Stretching zero-point energy of 1,2-dithietane

Consider the 4 bonds to hydrogen of 1,2-dithietane (SMILES C1CSS1), leaving out all other motion: 1 and 2 are C–H (1.101 Å, a = 1.97 Å⁻¹); 3 and 4 are C–H (1.100 Å, a = 1.95 Å⁻¹). With Δrᵢ a bond's extension and aᵢ its Morse parameter, let xᵢ = aᵢΔrᵢ ∈ ℝ, pᵢ = −i∂/∂xᵢ and yᵢ = 1 − exp(−xᵢ). Wilson's kinetic matrix and B3LYP/def2-SVP force constants, rounded and without couplings under 0.4%, give symmetric matrices g and f. In cm⁻¹, H = p·gp + y·fy, with

p·gp = 70.4(p₁² + p₂²) + 68.9(p₃² + p₄²) − 3.6(p₁p₃ + p₂p₄),
y·fy = 34200(y₁² + y₂²) + 35100(y₃² + y₄²) + 400(y₁y₃ + y₂y₄).

Bound its lowest eigenvalue E. All claims are about this model, not about experiment.

Bounds, including any figure marked "at least", are rounded outwards (lower ones down, upper ones up); within lower bounds, ε and d·η/2 are rounded up, and the bonds' energies down, while the full N is shrunk slightly. The percentages below come from the printed numbers.

Uncoupled, each bond would be a Morse oscillator with energy √(gᵢᵢfᵢᵢ) − gᵢᵢ/4, in all 2·1534.0701 + 2·1537.8924 = 6143.9250. Since |2gᵢⱼpᵢpⱼ| ≤ ε(gᵢᵢpᵢ² + gⱼⱼpⱼ²) for ε = |gᵢⱼ|/√(gᵢᵢgⱼⱼ), and likewise for f, paying for the cross terms leaves the shares (0.974, 0.974, 0.974, 0.974) of the gᵢᵢ and (0.994, 0.994, 0.994, 0.994) of the fᵢᵢ. So E ≥ 2·1509.62 + 2·1513.37 = 6045.98, and with one quantum in bond 1 the next level is at least 8962.37.

Completing a square with any vector field F(x) gives p·gp ≥ div F − F·g⁻¹F. Take F = N(y − η) for a matrix N with diagonal d, so that div F = Σdᵢ(1 − yᵢ), and put η = f⁻¹d/2. What remains is a quadratic form, and

E ≥ tr N − d·η/2 whenever f − Nᵀg⁻¹N ⪰ 0.

For N = diag(1535.9, 1535.9, 1539.3, 1539.3) that matrix has the pivots 669, 669, 0.676, 0.676, and E ≥ 6150.4 − 67.85. The choice N = √(gf) makes the matrix vanish. Its trace is half the sum of the harmonic frequencies 3075.0, 3075.0, 3137.8, 3137.8, which before their rounding is at least 6212.7982. It has d = (1551.48, 1551.48, 1554.92, 1554.92) and η = (0.0226, 0.0226, 0.0220, 0.0220), whose unrounded values give d·η/2 ≤ 69.2330. A rounded version that passes the test exactly is N = [1551.47, 0, −15.81, 0; 0, 1551.47, 0, −15.81; −15.38, 0, 1554.92, 0; 0, −15.38, 0, 1554.92], which gives 6143.547.

From above, take the product of exp(−bᵢ(1 − mᵢ)xᵢ + bᵢyᵢ), with b = (22.04, 22.04, 22.57, 22.57) and means ⟨y⟩ = m = (0.0226, 0.0226, 0.022, 0.022). Its energy is 3037.411 (kinetic) + 3037.603 (variances) + 69.311 (m·fm). Ritz's method multiplies it by polynomials in y. Each distance below is to the best opposite bound, 6143.571152 or 6143.571154, relative to the anharmonic correction 69.2330.

method | bound | distance | time
N diagonal | ≥ 6082.55 | 88% | 20 ms
N on bonds that meet (8 entries) | ≥ 6143.5652 | 0.0086% | 10 ms
N full (16 entries) | ≥ 6143.5652 | 0.0086% | 3 ms
degree 0 (1 function) | ≤ 6144.33 | 1.1% | 20 ms
degree 2 (15 functions) | ≤ 6143.583 | 0.017% | 20 ms
degree 4 (70 functions) | ≤ 6143.571164 | 1.7×10⁻⁵% | 30 ms
degree 6 (210 functions) | ≤ 6143.571154 | 2.9×10⁻⁶% | 40 ms

Temple's inequality, with the variance 0.0008805 at degree 6 and the next level's bound 8962.37, gives E ≥ 6143.571152. That beats the full N. So 6143.571152 ≤ E ≤ 6143.571154 for 1,2-dithietane, and the uncoupled value is too high by at least 0.35.

Forcing some entries of N to zero, and maximizing its trace again, shows what the 4 kinds of pair with the largest |NᵢⱼNⱼᵢ| are worth; the loss is the fall in the lower bound. Couplings are relative to the geometric mean of the diagonal, and the correlation of the y's is the Ritz state's.

pairs | bonds | in g | in f | correlation | loss
(1,3) (2,4) | C–H, C–H | −0.026 | 0.006 | −0.016 | 61
(1,2) | C–H, C–H | 0 | 0 | 0.000 | <0.3
(1,4) (2,3) | C–H, C–H | 0 | 0 | 0.000 | <0.3
(3,4) | C–H, C–H | 0 | 0 | 0.000 | <0.3

For other masses, recalculate the full N, and the Ritz value at degree 6 with b and m adapted to the new g. A deuteron on bond 1 makes g₁₁ = 37.97 and 5739.3376 ≤ E ≤ 5739.3441. A deuteron on bond 3 makes g₃₃ = 37.12 and 5737.6290 ≤ E ≤ 5737.6355. In this model deuterium therefore prefers bond 3 (C–H), by at least 1.7 cm⁻¹.

Gaps and ratios use the printed bounds unless stated. Intermediate decimals and uncertified values are each rounded from full precision. The final lower bound is from Temple's inequality. The rounded N that is printed proves less.